A Peierls distortion of the spinless t–V model on a chain with four-rings and five sites per cell at n = 1/5

Spinless fermions move on an infinite one-dimensional lattice with sites A, B, C, D and E in each cell. Each cell's bonds, with the far end's cell offset in brackets, are of four types:
  α: A–C
  β: A–D, D–A(1)
  γ: B–D, D–E
  δ: C–E, B–C(1)
Coordination numbers are 3 for A and C, 2 for B and E, and 4 for D.

  H = Σ_bonds [−t T_ij + V n_i n_j],

with T_ij = c†_i c_j + h.c. and n_i = c†_i c_i. Here t = 1 and V = 1. There are n = 1/5 fermions per site, or 1 per cell, and e is the ground-state energy per site. A static distortion multiplies t by 1 + u on C–E, and by 1 − u on B–C(1), at an elastic cost Ku² per site, with |u| ≤ 1. For which K does the minimum of Φ = e(u) + Ku² provably lie at u ≠ 0, and where?

Bounds on e, Φ and |u| are rounded outwards (lower ones down, upper ones up), and the limits on K down. Gaps come from the printed numbers.

Lower bounds come from Anderson's argument. In a symmetry-averaged state equivalent terms have equal means, so one cell of H − μ Σ n_i has the same mean as any cluster operator h with the same total coefficient for each type of term. That mean is at least the lowest level of h over all particle numbers. The equivalent sites are B ~ E. At u ≠ 0 only the symmetries that keep the distortion count, so some types split. The coefficients are optimized on the sites B0 D0 A1 C1 D1 E1, and then on A0 B0 D0 E0 A1 B1 C1 D1 E1 A2 C2 D2 E2, in 2 s a point. Sites are named by position, so B1 is site B of cell 1. Upper bounds are from matrix-product states of bond dimension up to 56. The gap between the two is given relative to the energy 0.5313 that the undistorted trial state gains over uncorrelated sites, filled at random. At u = 0 these have energy 0.0560.

At u = 0, with sites numbered from 1 as listed, the coefficients on six sites, at μ = −1.13, round to
  h = −T_34 − 2(T_23 + T_35)/2 − 2(T_12 + T_56)/2 − 2(T_14 + T_46)/2 + n_3 n_4 + 2(n_2 n_3 + n_3 n_5)/2 + 2(n_1 n_2 + n_5 n_6)/2 + 2(n_1 n_4 + n_4 n_6)/2 + 1.13 n_3 + 2.26(n_1 + n_6)/2 + 1.13 n_4 + 1.13(n_2 + n_5)/2.
With 0, 1, 2, … fermions the lowest levels are about 0.00, −1.449, −1.452, −0.21, 3.02, 6.60, 12.65. The proved minimum gives e ≥ [−1.4516 − 1.13]/5 ≥ −0.5164. A separate certificate, not shown, has less rounded coefficients, and its own minimum over all particle numbers gives −0.5160.

At u = 0.5, the coefficients on six sites, at μ = −1.24, round to
  h = −T_34 − T_35 − T_12 − 1.5 T_46 − T_56 − 0.5 T_14 − T_23 + n_3 n_4 + n_3 n_5 + n_1 n_2 + n_4 n_6 + n_5 n_6 + n_1 n_4 + n_2 n_3 + 1.24 n_3 + 1.24 n_1 + 1.24 n_4 + 0.65 n_2 + 0.59 n_5 + 1.24 n_6.
The levels are about 0.00, −1.409, −1.405, −0.11, 2.99, 6.98, 13.20. The proved minimum gives e ≥ [−1.4089 − 1.24]/5 ≥ −0.5298. A separate certificate with less rounded coefficients gives −0.5297.

The table's other lower bounds, including all those on 13 sites, come from separate certificates that are not shown. Unless stated otherwise, what follows uses the better lower bound in each row.
u | lower bound, 6 sites | lower bound, 13 sites | upper bound | gap
0 | −0.5160 | −0.4823 | −0.4753 | 1.3%
0.1 | −0.5165 | −0.4832 | – | –
0.2 | −0.5182 | −0.4854 | −0.4792 | 1.2%
0.3 | −0.5209 | −0.4890 | −0.4836 | 1.0%
0.4 | −0.5248 | −0.4938 | −0.4894 | 0.83%
0.5 | −0.5297 | −0.4999 | −0.4963 | 0.68%
0.6 | −0.5356 | −0.5071 | −0.5043 | 0.53%
0.8 | −0.5503 | −0.5249 | −0.5233 | 0.30%
1 | −0.5688 | −0.5474 | – | –

The lattice distorts if some trial state has Φ below the lower bound at u = 0:
  u = 0.2: −0.4792 is too high
  u = 0.3: (−0.4823 + 0.4836)/0.3² proves it for K < 0.014
  u = 0.4: (−0.4823 + 0.4894)/0.4² proves it for K < 0.044
  u = 0.5: (−0.4823 + 0.4963)/0.5² proves it for K < 0.056
  u = 0.6: (−0.4823 + 0.5043)/0.6² proves it for K < 0.061
  u = 0.8: (−0.4823 + 0.5233)/0.8² proves it for K < 0.064
So u ≠ 0 for every K < 0.064. The bound from six sites would reach K < 0.011. If the trial energy at u = 0 were exact, the limit would be 0.097.

A symmetry reverses u, and e is concave in u since H is linear in it. So between grid points e lies above the chords of the lower bounds. At K = 0.051 the best trial state has Φ ≤ −0.5233 + 0.051 × 0.8² ≤ −0.4906.
range of u | slope of the chord | Φ is at least | verdict
0 to 0.1 | −0.009 | −0.4827 | excluded
0.1 to 0.2 | −0.022 | −0.4834 | excluded
0.2 to 0.3 | −0.036 | −0.4845 | excluded
0.3 to 0.4 | −0.048 | −0.4857 | excluded
0.4 to 0.5 | −0.061 | −0.4872 | excluded
0.5 to 0.6 | −0.072 | −0.4888 | excluded
0.6 to 0.8 | −0.089 | −0.4923 | possible
0.8 to 1 | −0.1125 | −0.4964 | possible
Solving for the crossings, and rounding outwards, leaves 0.67 ≤ |u| ≤ 1.

At K = 0.035, u = 0.8 gives Φ ≤ −0.5009, which leaves 0.75 ≤ |u| ≤ 1. At K = 0.1, u = 0 gives Φ ≤ −0.4753, which leaves |u| ≤ 0.49. At K = 0.3, u = 0 gives Φ ≤ −0.4753, which leaves |u| ≤ 0.18.